The saturation field of the spin-1 XX chain with single-ion anisotropy

Each site n ∈ ℤ has a spin Sₙ of length 1 (ħ = 1), and

H = H₀ − h Sᶻ_total, with H₀ = Σₙ [SˣₙSˣₙ₊₁ + SʸₙSʸₙ₊₁ + 0.25 (Sᶻₙ)²].

Bracket h_sat, the least h at which the polarized state is a ground state.

Upper bounds are rounded up, after adding a tiny safety margin.

The polarized state has ⟨H₀⟩ = 0.25 per site. A magnon (one spin lowered by a step) of momentum k costs h + T(k), with T(k) = −0.25 + 2 cos k.

With u = cos k, h + T = h + 2u − 0.25. This is h + 1.75 at k = 0 and h − 2.25 at k = π. Over all k, the largest root in h occurs at k = π. Below it a magnon lowers the energy, so h_sat ≥ h₁ = 2.25, where h + T = 2(u + 1).

For each spin let ν = s − Sᶻ and β = S⁺/√(2s). Then, summing the quadratic form over sites, H = const + β†(h + T)β + V, with

V = Σₙ (h + 0.25) νₙ(νₙ − 1)/2.

At h = 2.25, with |A|² = A†A, β†(h + T)β = Σₙ [(1/2) |S⁺ₙ + S⁺ₙ₊₁|²]. Every part is nonnegative at h₁, so h_sat = h₁ exactly.

For comparison, H is the sum of the translates of

K = Sˣ₁Sˣ₂ + Sʸ₁Sʸ₂ + (1/8) [(Sᶻ₁)² + (Sᶻ₂)²] − h[(1/2) (Sᶻ₁ + Sᶻ₂)],

whose polarized state lies below all its states with 1, 2, 3 and 4 magnons beyond h ≈ 2.25000, 1.545, 0.750 and 0.000, so h_sat ≤ 2.25001.

With coupling g on (Sᶻₙ)², the cluster S₁…S₄ confirms each h₁ as h_sat to 0.00001:

g | h₁ | reached at
−0.25 | 1.75 | k = π
0.125 | 2.125 | k = π
0.375 | 2.375 | k = π
0.5 | 2.5 | k = π
0.75 | 2.75 | k = π
1 | 3 | k = π